The mixture A₂₀B in a one-dimensional trap, with contact forces

20 bosons A of mass 1 and one particle B of mass 2 move in ℝ, each with p²/2m + ½mx² (ħ = ω = 1). A pair at distance r has V = 0.1δ(r) for AA and V = 0.1δ(r) for AB. E is the ground-state energy.

Bounds, including those on the pairs' levels, are rounded outwards (lower ones down, upper ones up). The gap and its percentage come from the printed numbers.

The total mass is 20 + 2 = 22. Post's identity makes H − 1/2 a sum of pair terms ½wp² + ½kr² + V, with k = mm′/22 and w = (m + m′)²/(22mm′). For gδ(r) the lowest level is η√(wk), where 2Γ(¾ − η/2)/Γ(¼ − η/2) = −γ and γ = g/(w³k)^¼.
pair | number | k | w | √(wk) | γ | η | level ≥
AA | 190 | 1/22 | 2/11 | 0.09091 | 0.7778 | 0.8292 | 0.0753
AB | 20 | 1/11 | 9/44 | 0.13636 | 0.598764 | 0.76988 | 0.1049
So E ≥ 0.5 + 190 × 0.0753 + 20 × 0.1049 = 16.9050.

The internal kinetic energy of A₂₀ can be reshared, since any normalized mix of pᵢ − P/N, pⱼ − P′/N′ and two species' relative momentum is conjugate to r, with P and P′ their total momenta. A share s from N bosons of total mass M gives like pairs w = 4s/M, and n unlike pairs √w = Σ√(s(N − 1)²/Mn) + √((M + M′)²/22MM′n). A gives 0.91 (was 10/11) to AA and 0.09 (was 1/11) to AB (6 ms to optimize).
pair | w, rounded down | √(wk) | γ | η | level ≥
AA | 0.91 × 1/5 ≥ 0.18200 | 0.09095 | 0.77723 | 0.8291 | 0.0754
AB | [√(0.09 × 361/400) + √(11/400)]² ≥ 0.20324 | 0.1359 | 0.6016 | 0.7709 | 0.1047
Now E ≥ 0.5 + 190 × 0.0754 + 20 × 0.1047 = 16.9200.

From above take exp(−½Σar²), with a = 0.032 for AA and 0.069 for AB. A pair has ⟨r²⟩ = (1/2)R and ⟨δ⟩ = 1/√(πR), where R is its resistance in a network of conductances a. Modes within A have stiffness 20 × 0.032 + 1 × 0.069 = 0.709. Energies are rounded up.
pair | R | (1/4)a(1/m + 1/m′) | (1/4)kR | ⟨V⟩ | all such pairs
AA | 2/0.709 ≈ 2.821 | 0.0160 | 0.0321 | 0.0336 | 15.5230
AB | (19/20)/0.709 + 1/1.380 ≈ 2.065 | 0.0259 | 0.0470 | 0.0393 | 2.2440
With the centre of mass, E ≤ 18.2670.

So 16.9200 ≤ E ≤ 18.2670. The gap 1.3470 is 19% of the trial state's Σ|⟨V⟩| = 7.17, and resharing gained little. Gaussians of the unrounded widths overshoot the reshared levels by totals of 1.2217 for AA and 0.1242 for AB, leaving 0.0011 for the trial state's extra kinetic energy and rounding.

Changing only AB gives:
V for AB | A's share to AB | Post | reshared | upper
−0.1δ(r) | 0.18 | 14.999 | 15.150 | 16.609
0.05δ(r) | 0.08 | 16.581 | 16.590 | 17.858
0.2δ(r) | 0.11 | 17.373 | 17.387 | 19.014